Which occupied and virtual blocks of T1 and T2 matter: one C=C bond and one lone pair of acrylamide with its H6–C1–C2–C3 dihedral at 30°

Acrylamide (C₃H₅NO, SMILES C=CC(N)=O, with its heavy atoms numbered from the left), turned about its C1–C2 bond so that the dihedral H6–C1–C2–C3 is 30° (from 0°). Bond lengths in Å: C1–C2 1.32. We keep 6 electrons in 5 localized RHF/6-31G orbitals, and freeze the other 32. Filled in the mean field: 1 = σ(C1–C2), 2 = p(N), 3 = π(C1–C2). Empty: 4 = π*(C1–C2), 5 = σ*(C1–C2).

H = Σ h_pq E_pq + ½ Σ (pq|rs)(E_pq E_rs − δ_qr E_ps), where E_pq = a_p†a_q + b_p†b_q, and a and b annihilate up and down electrons. Our bounds are for this finite model, defined by these rounded integrals, with h_pq = h_qp, (pq|rs) = (qp|rs) = (rs|pq) and all others zero. All energies are in millihartree.
h11 = −2979, h22 = −1805, h33 = −2179, h44 = −1929, h55 = −1660, h13 = −4, h15 = 68, h23 = −12, h24 = 13, h34 = 90, h45 = −3
(11|11) = 761, (11|22) = 181, (11|33) = 504, (11|44) = 520, (11|55) = 683, (22|22) = 597, (22|33) = 190, (22|44) = 183, (22|55) = 186, (33|33) = 440, (33|44) = 456, (33|55) = 488, (44|44) = 502, (44|55) = 526, (55|55) = 666
(13|13) = 60, (14|14) = 25, (15|15) = 145, (23|23) = 2, (24|24) = 3, (34|34) = 134, (35|35) = 26, (45|45) = 41
(11|15) = −3, (11|23) = −15, (11|24) = −14, (11|34) = −1, (22|13) = 2, (22|15) = −21, (22|23) = 10, (22|24) = 29, (22|34) = −33, (22|45) = 1, (33|13) = 1, (33|15) = −14, (33|23) = −9, (33|24) = −11, (33|34) = −18, (44|15) = 10, (44|23) = −12, (44|24) = −15, (44|34) = 12, (55|15) = −5, (55|23) = −14, (55|24) = −14, (55|34) = −3, (55|35) = −1
(12|13) = −4, (12|14) = −1, (12|35) = −1, (12|45) = −3, (13|14) = 2, (13|25) = −1, (13|35) = −3, (13|45) = 45, (14|25) = −2, (14|35) = 25, (14|45) = 4, (15|23) = −5, (15|24) = −7, (15|34) = 106, (23|24) = 1, (23|34) = −8, (24|34) = −9, (25|35) = −2, (25|45) = −1, (35|45) = −1

We want the energy E of the lowest singlet to within 0.05, using only some blocks of the three-index conditions. A block takes each factor from one class of the mean field's orbitals: occupied (o), {1,2,3}; virtual (v), {4,5}. The variational 2-RDM (two-electron reduced density matrix) lower bound, or bootstrap, is a semidefinite program. Its unknowns are the one- and two-body moments (expectation values), and it minimizes ⟨H⟩ under conditions that the true state meets. The moments that it finds, the minimizer, need not be those of any state. They can be taken real, and averaged over spin rotations. We start with the sum rules ⟨N⟩ = 6, ⟨E_pq N⟩ = 6⟨E_pq⟩ and ⟨S²⟩ = 0, and with ⟨O†O⟩ ≥ 0 for every O that removes two electrons (the P condition), adds two (Q) or moves one (G). At each step we try further conditions, shortlist them, and from that list keep the cheapest that meets the target, or else the cheapest that gains at least half as much as the best. A new block can be a matrix of its own, or share one with other blocks, which adds the entries between them. If it joins the last matrix that we kept, we count only the rise in cost.

For orbital 1, say, α1 = a1†a1, β1 = b1†b1, α1′ = 1 − α1, n1 = E11, m1 = 2 − n1, S1 is its spin, and z1 and d1 project on zero and double occupation. A configuration lists the number of electrons in each orbital. The upper bound comes from a truncated configuration-interaction (CI) trial state, here CI in the configurations 22200, 22020, 12111, 02202, 21120, 22110, 02022, 02220, 22002, 11211, 12021 and 20220, at −8801.063. Its main configurations, with their weights rounded down, are 22200 95.8%, 22020 3.0%, 12111 0.77%, 02202 0.25%, 21120 0.05%, 22110 0.02%. We build several such states with the help of full CI, which is affordable here, and pick one with a small error. Full CI also guides the search, by showing how much is left to gain. Numbers are computed in floating point unless they are called proved. Proved bounds are rounded outwards. Unproved energies and gains can be off by 1 in their last digit, as we round them so that they add up. Working uses the printed numbers, an expectation value given without working uses the unrounded moments, and a 0 may be a small number rounded.

Step 1. P, Q and G give −8802.106, which leaves a gap of 1.043. We show a few of the moments, rounded, in units of 10⁻⁴. We mostly pick ones that differ a lot from the trial state's, or that a test below depends on.
moment | meaning | trial state | minimizer
d4 | π*(C1–C2) doubly occupied | 312 | 340
m3 | holes in π(C1–C2) | 698 | 736
n4 | electrons in π*(C1–C2) | 704 | 742
m1n5 | holes in σ(C1–C2) times electrons in σ*(C1–C2) | 189 | 213
m3n4 | holes in π(C1–C2) times electrons in π*(C1–C2) | 1310 | 1410
E43² | a pair from π(C1–C2) to π*(C1–C2) | −3420 | −3538
E51² | a pair from σ(C1–C2) to σ*(C1–C2) | −1044 | −1142
Against the trial state, the minimizer changes the terms of H that move no electrons by +2.00. Among the others, it saves most on moving a pair from π(C1–C2) to π*(C1–C2) (−1.58), then a pair from σ(C1–C2) to σ*(C1–C2) (−1.42).

To find the numbered tests, we scan thousands of simple three-index inequalities at the minimizer, and pick a few that it breaks, favouring short ones with a large estimated gain.

Erdahl's T2 condition is ⟨O†O + OO†⟩ ≥ 0 for any sum O of products of a creator followed by two annihilators. The three-body terms cancel.
(1) This tests the amplitude for moving two electrons from π(C1–C2) and π*(C1–C2) to σ(C1–C2) and σ*(C1–C2) with the T2 operators u = b4†a1a5 and v = b4†a3a4, writing (u,v) for ⟨u†v + vu†⟩.
(u,u) = ⟨α1β4′α5 + α1′β4α5′⟩ = ⟨½ n5 + ¼ m1n4 − ¼ m1n5 − ¼ n4n5 + ⅓ S1·S4 + ⅓ S1·S5 + ⅓ S4·S5⟩ = ½(143) + ¼(95) − ¼(213) − ¼(95) + ⅓(23) + ⅓(−42) + ⅓(−35) = 0.25
(v,v) = ⟨α3α4β4′ + α3′α4′β4⟩ = ⟨½ n4 − d4 + ⅔ S3·S4⟩ = ½(742) − 340 + ⅔(−34) ≈ 8.3
(u,v) = ⟨a1†a5†a4a3⟩ = ⟨⅙ E13E54 − ⅙ E53E14⟩ = ⅙(−26) − ⅙(−1) ≈ −4.2
For O = 2u + v, (O,O) = 4(0.25) + 8.3 + 4(−4.2) = −7.5, which is impossible. The trial state gives 0.3.

T1 is like T2, but for products of three annihilators.
(2) This tests the amplitude for moving two electrons from π(C1–C2) and π*(C1–C2) to σ(C1–C2) and σ*(C1–C2) with the T1 operators u = a1a5b5 and v = a3a4b5.
(u,u) = ⟨α1α5β5 + α1′α5′β5′⟩ = ⟨½ m1 + d5 − ½ m1n5⟩ = ½(143) + 35 − ½(213) = 0
(v,v) = ⟨α3α4β5 + α3′α4′β5′⟩ = ⟨½ m3 − ¼ m3n4 − ¼ m3n5 + ¼ n4n5 + ⅓ S3·S4 − ⅓ S3·S5 − ⅓ S4·S5⟩ = ½(736) − ¼(1410) − ¼(95) + ¼(95) + ⅓(−34) − ⅓(22) − ⅓(−35) = 8.5
(u,v) = ⟨a1†a5†a4a3⟩ = ⟨⅙ E13E54 − ⅙ E53E14⟩ = ⅙(−26) − ⅙(−1) ≈ −4.2
For O = 2u + v, (O,O) = 4(0) + 8.5 + 4(−4.2) = −8.3, which is impossible. The trial state gives 0.3.

A condition's cost is its number of Lagrange multipliers: one for an equation or inequality, and r(r + 1)/2 for each spin block with r rows, which makes 1000 for P, Q and G. Its least eigenvalue is that of its matrix at the current minimizer, in the moments' units, with a row for each distinct product of operators. Its gain is the rise in the bound when we add it and solve again.
condition | cost | least eigenvalue | gain
T1 on ooo | 37 | 9569 | 0.000
T1 on oov | 192 | −8.3 | 0.519
T1 on ovv | 84 | −7.7 | 0.494
T1 on vvv | 3 | 9569 | 0.000
T2 on o†oo | 423 | 0 | 0.000
T2 on o†ov | 837 | −11 | 0.518
T2 on o†vv | 84 | 9564 | 0.000
T2 on v†oo | 192 | 9558 | 0.000
T2 on v†ov | 378 | −11 | 0.497
T2 on v†vv | 39 | 7.7 | 0.000
We keep T1 on ovv, and the gap falls to 0.549.

Step 2.
moment | meaning | trial state | minimizer
d4 | π*(C1–C2) doubly occupied | 312 | 326
m3 | holes in π(C1–C2) | 698 | 721
n4 | electrons in π*(C1–C2) | 704 | 726
m3n4 | holes in π(C1–C2) times electrons in π*(C1–C2) | 1310 | 1361
E43² | a pair from π(C1–C2) to π*(C1–C2) | −3420 | −3493

(3) This tests the amplitude for moving an electron from π(C1–C2) to π*(C1–C2) with the T2 operators u = b1†a1a5, v = b4†a4a5 and w = b4†a3a5.
(u,u) = ⟨α1β1′α5 + α1′β1α5′⟩ = ⟨½ m1 − z1 + ⅔ S1·S5⟩ = ½(139) − 31 + ⅔(−44) ≈ 9.2
(v,v) = ⟨α4β4′α5 + α4′β4α5′⟩ = ⟨½ n4 − d4 + ⅔ S4·S5⟩ = ½(726) − 326 + ⅔(−31) ≈ 16.3
(w,w) = ⟨α3β4′α5 + α3′β4α5′⟩ = ⟨½ n5 + ¼ m3n4 − ¼ m3n5 − ¼ n4n5 + ⅓ S3·S4 + ⅓ S3·S5 + ⅓ S4·S5⟩ = ½(141) + ¼(1361) − ¼(97) − ¼(92) + ⅓(−42) + ⅓(18) + ⅓(−31) ≈ 345
(u,v) = ⟨−a1†b4†b1a4⟩ = ⟨⅔ S1·S4⟩ = ⅔(18) = 12
(u,w) = ⟨−a1†b4†b1a3⟩ = ⟨⅙ E43m1 − ⅓ E41E13⟩ = ⅙(−1) − ⅓(−3) ≈ 0.8
(v,w) = ⟨−a4†a3β4 + a4†a3α5⟩ = ⟨−½ E43n4 + ⅙ E43n5 − ⅙ E53E45⟩ = −½(−71) + ⅙(−1) − ⅙(3) ≈ 35
For O = 16u − 13v + w, (O,O) = 256(9.2) + 169(16.3) + 345 − 416(12) + 32(0.8) − 26(35) = −421.5, which is impossible. The trial state gives 44.

(4) This tests the amplitude for moving an electron from π(C1–C2) to π*(C1–C2) with the T1 operators u = a3a4b5, v = b3a4a5 and w = a3b3a5.
(u,u) = ⟨α3α4β5 + α3′α4′β5′⟩ = ⟨½ m3 − ¼ m3n4 − ¼ m3n5 + ¼ n4n5 + ⅓ S3·S4 − ⅓ S3·S5 − ⅓ S4·S5⟩ = 9.1
(v,v) = ⟨β3α4α5 + β3′α4′α5′⟩ = ⟨½ m3 − ¼ m3n4 − ¼ m3n5 + ¼ n4n5 − ⅓ S3·S4 − ⅓ S3·S5 + ⅓ S4·S5⟩ = 16.6
(w,w) = ⟨α3β3α5 + α3′β3′α5′⟩ = ⟨½ n5 + z3 − ½ m3n5⟩ = 342.2
(u,v) = ⟨−a3†b5†b3a5⟩ = ⟨⅔ S3·S5⟩ = 12.1
(u,w) = ⟨−a4†b5†b3a5⟩ = ⟨−⅙ E43n5 − ⅓ E53E45⟩ = −1
(v,w) = ⟨a4†a3β3′ − a4†a3α5⟩ = ⟨½ E43m3 − ⅙ E43n5 + ⅙ E53E45⟩ = −34.3
For O = 16u − 13v − w, (O,O) = 256(9.1) + 169(16.6) + 342.2 − 416(12.1) − 32(−1) + 26(−34.3) ≈ −416, which is impossible. The trial state gives 91.

From here on we list a block on its own only if its least eigenvalue is negative, and among the six lowest for single blocks. We try only a few shared matrices: up to five that add a block to the last matrix that we kept and, from step 3, up to two that pair new blocks of the other type, T1 or T2. Where there are more to choose from, we compare their least eigenvalues, and favour low ones. We solve with 12 conditions, and list 6.
condition | cost | least eigenvalue | gain
T1 on oov | 192 | −1.6 | 0.038
T2 on o†ov | 837 | −1.5 | 0.038
T2 on v†ov | 378 | −0.08 | 0.004
T1 on ovv and ooo in one matrix | 136 | −3.7 | 0.072
T1 on ovv and oov in one matrix | 426 | −6.5 | 0.145
T1 on ovv and vvv in one matrix | 27 | −1.4 | 0.076
The last addition has cut the gain of T1 on oov from 0.519 to 0.038. We keep T1 on ovv and vvv in one matrix, and the gap falls to 0.473.

Step 3.
moment | meaning | trial state | minimizer
m3n4 | holes in π(C1–C2) times electrons in π*(C1–C2) | 1310 | 1352
S1·S3 | spin correlation of σ(C1–C2) and π(C1–C2) | −34 | −28
S4·S5 | spin correlation of π*(C1–C2) and σ*(C1–C2) | −35 | −28
E31² | a pair from σ(C1–C2) to π(C1–C2) | 55 | 27
E43² | a pair from π(C1–C2) to π*(C1–C2) | −3420 | −3490

(5) This tests the amplitude for moving two electrons from σ(C1–C2) and π*(C1–C2) to π(C1–C2) and σ*(C1–C2) with the T2 operators u = b1†a1a5, v = b1†a3a4 and w = b3†a1a4.
(u,u) = ⟨α1β1′α5 + α1′β1α5′⟩ = ⟨½ m1 − z1 + ⅔ S1·S5⟩ = ½(138) − 32 + ⅔(−44) ≈ 7.7
(v,v) = ⟨β1′α3α4 + β1α3′α4′⟩ = ⟨½ m3 − ¼ m1m3 + ¼ m1n4 − ¼ m3n4 + ⅓ S1·S3 + ⅓ S1·S4 + ⅓ S3·S4⟩ = ½(714) − ¼(90) + ¼(95) − ¼(1352) + ⅓(−28) + ⅓(17) + ⅓(−41) ≈ 2.9
(w,w) = ⟨α1β3′α4 + α1′β3α4′⟩ = ⟨½ m1 − ¼ m1m3 − ¼ m1n4 + ¼ m3n4 + ⅓ S1·S3 + ⅓ S1·S4 + ⅓ S3·S4⟩ = ½(138) − ¼(90) − ¼(95) + ¼(1352) + ⅓(−28) + ⅓(17) + ⅓(−41) ≈ 343
(u,v) = ⟨a1†a5†a4a3⟩ = ⟨⅙ E13E54 − ⅙ E53E14⟩ = ⅙(−29) − ⅙(−3) ≈ −4.3
(u,w) = ⟨−a5†b3†b1a4⟩ = ⟨−⅓ E31E54 − ⅙ E51E34⟩ = −⅓(−328) − ⅙(369) ≈ 48
(v,w) = ⟨−a3†b3†b1a1⟩ = ⟨−½ E31²⟩ = −½(27) = −13.5
For O = 9u + 7v − w, (O,O) = 81(7.7) + 49(2.9) + 343 + 126(−4.3) − 18(48) − 14(−13.5) = −108, which is impossible. The trial state gives 89.

We solve with 12 conditions, and list 7.
condition | cost | least eigenvalue | gain
T1 on oov | 192 | −2.2 | 0.059
T2 on o†ov | 837 | −1.9 | 0.062
T2 on v†ov | 378 | −0.63 | 0.004
T1 on ovv, vvv and ooo in one matrix | 152 | −6.1 | 0.195
T1 on ovv, vvv and oov in one matrix | 462 | −7.0 | 0.207
T2 on o†vv and v†ov in one matrix | 786 | −7.3 | 0.140
T2 on o†ov and v†oo in one matrix | 1785 | −7.3 | 0.169
The last addition has raised the gain of T1 on oov from 0.038 to 0.059. We keep T1 on ovv, vvv and ooo in one matrix, and the gap falls to 0.278.

Step 4. The unit is now 10⁻⁵.
moment | meaning | trial state | minimizer
n5 | electrons in σ*(C1–C2) | 1364 | 1405
S1·S5 | spin correlation of σ(C1–C2) and σ*(C1–C2) | −427 | −459
E51² | a pair from σ(C1–C2) to σ*(C1–C2) | −10441 | −10540
E41E54 | electrons from σ(C1–C2) to π*(C1–C2) and from π*(C1–C2) to σ*(C1–C2) | 109 | 62
E51E43 | electrons from σ(C1–C2) to σ*(C1–C2) and from π(C1–C2) to π*(C1–C2) | −15594 | −16091
Against the trial state, the minimizer changes the terms of H that move no electrons by +0.620. Among the others, it saves most on moving two electrons from σ(C1–C2) and π(C1–C2) to π*(C1–C2) and σ*(C1–C2) (−0.821).

(6) This tests the amplitude for moving an electron from σ(C1–C2) to σ*(C1–C2) with the T2 operators u = b1†a1a5, v = b4†a4a5 and w = b4†a1a4.
(u,u) = ⟨α1β1′α5 + α1′β1α5′⟩ = ⟨½ m1 − z1 + ⅔ S1·S5⟩ = ½(1402) − 296 + ⅔(−459) = 99
(v,v) = ⟨α4β4′α5 + α4′β4α5′⟩ = ⟨½ n4 − d4 + ⅔ S4·S5⟩ = ½(7051) − 3126 + ⅔(−341) ≈ 172
(w,w) = ⟨α1α4β4′ + α1′α4′β4⟩ = ⟨½ n4 − d4 + ⅔ S1·S4⟩ = ½(7051) − 3126 + ⅔(192) = 527.5
(u,v) = ⟨−a1†b4†b1a4⟩ = ⟨⅔ S1·S4⟩ = ⅔(192) = 128
(u,w) = ⟨−a5†b4†b1a4⟩ = ⟨−⅙ E51n4 − ⅓ E41E54⟩ = −⅙(−364) − ⅓(62) = 40
(v,w) = ⟨−a5†a1α4 + a5†a1β4⟩ = ⟨⅙ E51n4 + ⅓ E41E54⟩ = ⅙(−364) + ⅓(62) = −40
For O = 8u − 6v − w, (O,O) = 64(99) + 36(172) + 527.5 − 96(128) − 16(40) + 12(−40) = −352.5, which is impossible. The trial state gives 307.

We solve with 10 conditions, and list 5.
condition | cost | least eigenvalue | gain
T1 on oov | 192 | −0.04 | 0.000
T2 on o†ov | 837 | −0.12 | 0.000
T1 on ovv, vvv, ooo and oov in one matrix | 612 | −19 | 0.016
T2 on o†ov and v†ov in one matrix | 2295 | −6.5 | 0.004
T2 on o†ov and v†oo in one matrix | 1785 | −3.8 | 0.020
We keep T1 on ovv, vvv, ooo and oov in one matrix, and the gap falls to 0.262.

Step 5.
moment | meaning | trial state | minimizer
m1 | holes in σ(C1–C2) | 1365 | 1404
n5 | electrons in σ*(C1–C2) | 1364 | 1404
S1·S5 | spin correlation of σ(C1–C2) and σ*(C1–C2) | −427 | −458
E51² | a pair from σ(C1–C2) to σ*(C1–C2) | −10441 | −10539
E51E43 | electrons from σ(C1–C2) to σ*(C1–C2) and from π(C1–C2) to π*(C1–C2) | −15594 | −16080

We solve with 8 conditions, and list 3.
condition | cost | least eigenvalue | gain
T2 on o†ov | 837 | −0.05 | 0.000
T2 on o†ov and v†oo in one matrix | 1785 | −4.7 | 0.020
T2 on o†ov and v†ov in one matrix | 2295 | −0.05 | 0.000
We keep T2 on o†ov and v†oo in one matrix, and the gap falls to 0.242.

Step 6.
moment | meaning | trial state | minimizer
m1 | holes in σ(C1–C2) | 1365 | 1394
n5 | electrons in σ*(C1–C2) | 1364 | 1395
S1·S5 | spin correlation of σ(C1–C2) and σ*(C1–C2) | −427 | −450
E43² | a pair from π(C1–C2) to π*(C1–C2) | −34200 | −34276
E51E43 | electrons from σ(C1–C2) to σ*(C1–C2) and from π(C1–C2) to π*(C1–C2) | −15594 | −15941

We solve with 8 conditions, and list 4.
condition | cost | least eigenvalue | gain
T2 on o†ov, v†oo and o†oo in one matrix | 2097 | −25 | 0.105
T2 on o†ov, v†oo and o†vv in one matrix | 804 | −11 | 0.060
T2 on o†ov, v†oo and v†ov in one matrix | 1962 | −10 | 0.087
T2 on o†ov, v†oo and v†vv in one matrix | 519 | −2.0 | 0.022
We keep T2 on o†ov, v†oo and o†vv in one matrix, and the gap falls to 0.182.

Step 7.
moment | meaning | trial state | minimizer
m1 | holes in σ(C1–C2) | 1365 | 1395
n5 | electrons in σ*(C1–C2) | 1364 | 1388
S1·S5 | spin correlation of σ(C1–C2) and σ*(C1–C2) | −427 | −444
E51² | a pair from σ(C1–C2) to σ*(C1–C2) | −10441 | −10529
E51E43 | electrons from σ(C1–C2) to σ*(C1–C2) and from π(C1–C2) to π*(C1–C2) | −15594 | −15873
Against the trial state, the minimizer changes the terms of H that move no electrons by +0.429. Among the others, it saves most on moving two electrons from σ(C1–C2) and π(C1–C2) to π*(C1–C2) and σ*(C1–C2) (−0.492).

We solve with 6 conditions, and list 3.
condition | cost | least eigenvalue | gain
T2 on o†ov, v†oo, o†vv and o†oo in one matrix | 2448 | −9.5 | 0.068
T2 on o†ov, v†oo, o†vv and v†ov in one matrix | 2286 | −12 | 0.071
T2 on o†ov, v†oo, o†vv and v†vv in one matrix | 621 | −4.0 | 0.025
We keep T2 on o†ov, v†oo, o†vv and v†ov in one matrix, and the gap falls to 0.111.

We stop here, at our limit of seven steps.

T2′ extends T2 by letting each of its two squares add its own single annihilators, on any of the same orbitals, to O.
These seven additions cost 5750, and fall short of the target. Leaving out each matrix in turn would lose 0.003 and 0.151. For comparison, P, Q and G would leave 0.262 with all of T1 at a cost of 875, or 0.023 with all of T2′ at a cost of 10455.

For the conditions that we kept, the Lagrange multipliers write H as a constant plus terms with nonnegative expectation values (a sum-of-squares certificate, too long to print). Rounding them and the trial state, checking in exact arithmetic and rounding the result outwards proves −8801.175 ≤ E ≤ −8801.063.
Evaluating the certificate in the trial state shows where the remaining gap is, rounded so as to add up: 0.016 in P, 0.005 in Q, 0.067 in G, 0.003 in T1 on ovv, vvv, ooo and oov in one matrix and 0.020 in T2 on o†ov, v†oo, o†vv and v†ov in one matrix. Full CI gives −8801.084, so 0.021 of the gap is the trial state's own error.